The anatomy of a DQG certificate for FNP⁺ with F–N–P at 120°, (8e, 8o)

The model geometry is linear, with these bond lengths in Å: N–F 1.25; P–N 1.48. From there the angle F–N–P is set to 120°. H is the Coulomb Hamiltonian of 8 electrons in the 8 natural orbitals of a ¹A′ CASSCF/cc-pVDZ solution, with 11 inner orbitals (9 a′, 2 a″) kept full. This finite model is defined by its integrals in double precision, and its lower bounds say nothing about the continuum.

Orbitals (Cs labels; main atomic weights):
1 (a′): σ(P–N); N 2s 49%, P 3p 30%
2 (a′): σ(N–F); F 2p 54%, N 2p 38%
3 (a″): π(P–N); N 2p 59%, P 3p 38%
4 (a′): mixed; N 2p 61%, P 3p 22%
5 (a′): mixed; P 3p 58%, N 2p 21%, non-valence 11%
6 (a″): π*(P–N); P 3p 54%, N 2p 36%
7 (a′): σ*(N–F); N 2p 37%, F 2p 30%
8 (a′): σ*(P–N); P 3p 48%, N 2p 16%, non-valence 12%

The determinant Φ with occupations |22220000⟩ lies at −494.1310 hartree. E is H's lowest singlet eigenvalue, in millihartree (mEh) from there, and −E will be called the correlation energy. Which spin and symmetry blocks of the D, Q and G conditions carry the lower bound, and which squares hold its slack?

Energy bounds are rounded outwards (lower ones down, upper ones up). The gaps and percentages that follow come from the printed numbers, except the channels' shares in Φ and Ψ, which are rounded to add up to 100%.

⟨H⟩ is linear in the one- and two-electron density matrices (the moments), so its minimum under conditions that every state obeys is a lower bound, here certified in interval arithmetic. The minimizing moments are called the optimum. With annihilators a, occupations n = a†a and their total N, ⟨B†B⟩ ≥ 0 for any linear combination B of monomials aa (D), a†a† (Q) or a†a (G). For aaa (T1) or a†aa (T2), the three-electron terms cancel in ⟨B†B + BB†⟩ ≥ 0. T2′ is ⟨B†B + CC†⟩ ≥ 0, where C is of type a†aa and B adds single annihilators to it. The moments are spin-invariant, and obey the sum rules ⟨X(N − 8)⟩ = ⟨XS_z⟩ = 0 for X = 1 or a†a. So the 8 electrons form 10 singlet and 18 triplet pairs, as do the 8 holes. The singlet operators are P(p,q) = (a_p↑a_q↓ + a_q↑a_p↓)/√2, P(p,p) = a_p↑a_p↓ and C(p,q) = (a†_p↑a_q↑ + a†_p↓a_q↓)/√2, and the triplets are represented by R(p,q) = a_p↑a_q↑ and M(p,q) = a†_p↑a_q↓. Each condition thus splits into a singlet and a triplet channel, which are matrices with a row for each operator.

Full CI (924 ¹A′ functions) gives a state Ψ with the leading weights |22220000⟩ 0.903, |22111100⟩ 0.020, |22202000⟩ 0.020, |22020200⟩ 0.019, |20220020⟩ 0.0073, |12120101⟩ 0.0045 and occupations 1.982, 1.966, 1.925, 1.923, 0.078, 0.076, 0.030, 0.020. Ψ proves E ≤ −163.550 and is numerically exact, so a lower bound's gap to that is its own slack. DQG gives E ≥ −183.8 in 0.2 s, a gap of 20.25 mEh, or 12% of the correlation energy.

The multipliers found write H − L = Σ w B†B, with L the bound and w ≥ 0 in mEh, up to the sum rules and the spin average. So in Φ the squares add up to −L = 183.8 mEh. These are the largest, with the leading terms of each normalized B (all such details are uncertified).
block | terms of B that annihilate Φ | its other terms | w | ⟨B†B⟩ in Φ | product
G singlet A′ | 0.52 C(2,7) + 0.48 C(1,8) + 0.34 C(3,6) + … | 0.16 C(6,3) − 0.15 C(5,4) − 0.10 C(2,2) + 0.10 C(7,2) + 0.08 C(8,1) + … | 1435 | 0.070 | 100
G singlet A′ | 0.46 C(2,7) − 0.38 C(7,7) − 0.27 C(1,8) + … | −0.34 C(2,2) + 0.13 C(3,3) + 0.11 C(1,1) + 0.09 C(4,4) − 0.08 C(6,3) + … | 1213 | 0.016 | 19.4
G triplet A′ | 0.72 M(2,7) − 0.41 M(1,7) + 0.34 M(1,8) + … | −0.10 M(7,2) − 0.07 M(6,3) + 0.05 M(5,4) + 0.04 M(5,2) + 0.04 M(7,1) + … | 658 | 0.021 | 13.8
Q singlet A′ | 0.67 P†(1,1) + 0.46 P†(4,4) + 0.32 P†(3,3) + … | 0.09 P†(5,5) + 0.09 P†(6,6) + 0.07 P†(7,7) + 0.06 P†(8,8) + … | 323 | 0.025 | 8.08
That is 77% of the sum.

In Ψ they add up to the gap, and the bound would be exact if every B annihilated Ψ. These are the largest there.
block | terms of B that annihilate Φ | its other terms | w | ⟨B†B⟩ in Ψ | product
G singlet A′ | 0.45 C(1,4) − 0.40 C(1,7) + 0.37 C(4,5) + … | −0.23 C(4,4) + 0.15 C(2,2) + 0.14 C(1,1) + 0.08 C(5,4) − 0.06 C(3,3) + … | 482 | 0.0031 | 1.49
G singlet A′ | 0.52 C(2,7) + 0.48 C(1,8) + 0.34 C(3,6) + … | 0.16 C(6,3) − 0.15 C(5,4) − 0.10 C(2,2) + 0.10 C(7,2) + 0.08 C(8,1) + … | 1435 | 0.0010 | 1.44
G singlet A″ | 0.60 C(1,6) + 0.39 C(3,8) + 0.38 C(1,3) + … | −0.04 C(6,4) − 0.03 C(7,3) + 0.03 C(6,1) + 0.02 C(8,3) − 0.02 C(6,2) + … | 495 | 0.0029 | 1.44
G singlet A′ | 0.46 C(2,7) − 0.38 C(7,7) − 0.27 C(1,8) + … | −0.34 C(2,2) + 0.13 C(3,3) + 0.11 C(1,1) + 0.09 C(4,4) − 0.08 C(6,3) + … | 1213 | 0.0012 | 1.46
That is 29% of the sum.

Each channel's share of those two sums, over all its squares before rounding, and the bound without it:
channel | rows | in Φ | in Ψ | E ≥ without it | factor on the gap
D singlet | 36 | 5% | 6% | −189.2 | ×1.27
D triplet | 28 | < 1% | 2% | −184.5 | ×1.03
Q singlet | 36 | 6% | 8% | −190.5 | ×1.33
Q triplet | 28 | < 1% | 5% | −184.5 | ×1.03
G singlet | 64 | 74% | 61% | −1045 | ×43.5
G triplet | 64 | 15% | 18% | −196.6 | ×1.63

Without the G singlet, the optimum violates G, for example on orbitals 3 [π(P–N)], 4, 5 [mixed] and 6 [π*(P–N)]. Take B₁ = a†₆↓a₃↓, B₂ = a†₅↓a₄↓ and B₃ = a†₃↑a₆↑.
rounded mean of | Ψ | optimum
B₁†B₁ = n₃↓(1−n₆↓) = n₃↓ − n₃↓n₆↓ | 0.959 | 0.860
B₂†B₂ = n₄↓(1−n₅↓) = n₄↓ − n₄↓n₅↓ | 0.957 | 0.851
B₃†B₃ = (1−n₃↑)n₆↑ = n₆↑ − n₃↑n₆↑ | 0.034 | 0.138
B₁†B₂ = a†₃↓a₆↓a†₅↓a₄↓ = −a†₃↓a†₅↓a₆↓a₄↓ | −0.026 | −0.002
B₁†B₃ = a†₃↓a₆↓a†₃↑a₆↑ = a†₃↑a†₃↓a₆↓a₆↑ | −0.139 | −0.344
B₂†B₃ = a†₄↓a₅↓a†₃↑a₆↑ = −a†₃↑a†₄↓a₆↑a₅↓ | 0.084 | 0.336
For B = B₁ − B₂ + 2B₃, the last column gives ⟨B†B⟩ = 0.860 + 0.851 + 4×0.138 + 2×0.002 − 4×0.344 − 4×0.336 = −0.453, against 1.212 in Ψ.

Without the G triplet, the optimum violates G, for example on orbitals 3 [π(P–N)], 4, 5 [mixed] and 6 [π*(P–N)]. Take B₁ = a†₆↑a₃↓, B₂ = a†₅↑a₄↓ and B₃ = a†₄↑a₅↓.
rounded mean of | Ψ | optimum
B₁†B₁ = n₃↓(1−n₆↑) = n₃↓ − n₃↓n₆↑ | 0.948 | 0.945
B₂†B₂ = n₄↓(1−n₅↑) = n₄↓ − n₄↓n₅↑ | 0.948 | 0.944
B₃†B₃ = (1−n₄↑)n₅↓ = n₅↓ − n₄↑n₅↓ | 0.025 | 0.037
B₁†B₂ = a†₃↓a₆↑a†₅↑a₄↓ = −a†₃↓a†₅↑a₆↑a₄↓ | −0.012 | −0.010
B₁†B₃ = a†₃↓a₆↑a†₄↑a₅↓ = −a†₃↓a†₄↑a₆↑a₅↓ | −0.042 | −0.083
B₂†B₃ = a†₄↓a₅↑a†₄↑a₅↓ = −a†₄↑a†₄↓a₅↓a₅↑ | 0.143 | 0.182
For B = B₁ − 2B₂ + 9B₃, the last column gives ⟨B†B⟩ = 0.945 + 4×0.944 + 81×0.037 + 4×0.010 − 18×0.083 − 36×0.182 = −0.288, against 0.909 in Ψ.

Without the Q singlet, the optimum violates Q, for example on orbitals 2 [σ(N–F)], 3 [π(P–N)] and 6 [π*(P–N)]. Take B₁ = a†₆↑a†₆↓, B₂ = a†₃↑a†₃↓ and B₃ = a†₂↑a†₂↓.
rounded mean of | Ψ | optimum
B₁†B₁ = (1−n₆↑)(1−n₆↓) = 1 − n₆↑ − n₆↓ + n₆↑n₆↓ | 0.946 | 0.944
B₂†B₂ = (1−n₃↑)(1−n₃↓) = 1 − n₃↑ − n₃↓ + n₃↑n₃↓ | 0.022 | 0.022
B₃†B₃ = (1−n₂↑)(1−n₂↓) = 1 − n₂↑ − n₂↓ + n₂↑n₂↓ | 0.012 | 0.014
B₁†B₂ = a₆↓a₆↑a†₃↑a†₃↓ = a†₃↑a†₃↓a₆↓a₆↑ | −0.139 | −0.159
B₁†B₃ = a₆↓a₆↑a†₂↑a†₂↓ = a†₂↑a†₂↓a₆↓a₆↑ | −0.003 | −0.021
B₂†B₃ = a₃↓a₃↑a†₂↑a†₂↓ = a†₂↑a†₂↓a₃↓a₃↑ | 0.002 | −0.015
For B = B₁ + 4B₂ + 3B₃, the last column gives ⟨B†B⟩ = 0.944 + 16×0.022 + 9×0.014 − 8×0.159 − 6×0.021 − 24×0.015 = −0.336, against 0.324 in Ψ.

Without the D singlet, the optimum violates D, for example on orbitals 3 [π(P–N)], 6 [π*(P–N)] and 8 [σ*(P–N)]. Take B₁ = a₃↓a₃↑, B₂ = a₆↓a₆↑ and B₃ = a₈↓a₈↑.
rounded mean of | Ψ | optimum
B₁†B₁ = n₃↑n₃↓ | 0.947 | 0.942
B₂†B₂ = n₆↑n₆↓ | 0.022 | 0.024
B₃†B₃ = n₈↑n₈↓ | 0.003 | 0.006
B₁†B₂ = a†₃↑a†₃↓a₆↓a₆↑ | −0.139 | −0.156
B₁†B₃ = a†₃↑a†₃↓a₈↓a₈↑ | −0.016 | −0.054
B₂†B₃ = a†₆↑a†₆↓a₈↓a₈↑ | 0.003 | −0.001
For B = B₁ + 4B₂ + 3B₃, the last column gives ⟨B†B⟩ = 0.942 + 16×0.024 + 9×0.006 − 8×0.156 − 6×0.054 − 24×0.001 = −0.216, against 0.190 in Ψ.

Without the D triplet, the optimum violates D, for example on orbitals 1 [σ(P–N)], 2 [σ(N–F)] and 8 [σ*(P–N)]. Take B₁ = a₈↑a₂↑ and B₂ = a₈↑a₁↑.
rounded mean of | Ψ | optimum
B₁†B₁ = n₂↑n₈↑ | 0.0068 | 0.0047
B₂†B₂ = n₁↑n₈↑ | 0.0039 | 0.0029
B₁†B₂ = n₈↑a†₂↑a₁↑ | −0.0037 | −0.0046
In the last column the cross term's size exceeds the Cauchy–Schwarz limit √(0.0047×0.0029) = 0.0037. For B = B₁ + B₂, ⟨B†B⟩ = 0.0047 + 0.0029 − 2×0.0046 = −0.0016, against 0.0033 in Ψ.

Dropping a single symmetry block of G gives these lower bounds, and factors on the gap.
symmetry | rows | singlet | triplet
A′ | 40 | −1045 (×43.5) | −196.0 (×1.60)
A″ | 24 | −194.2 (×1.51) | −184.3 (×1.02)

Adding three-index channels to DQG, one at a time:
added | rows | E ≥ | gap closed | seconds
T1 doublet | 168 | −170.91 | 64% | 0.5
T1 quartet | 56 | −180.52 | 16% | 0.3
T2′ doublet | 520 | −164.699 | 94% | 3.2
T2′ quartet | 224 | −171.84 | 59% | 0.6
all four | 968 | −164.699 | 94% | 4.1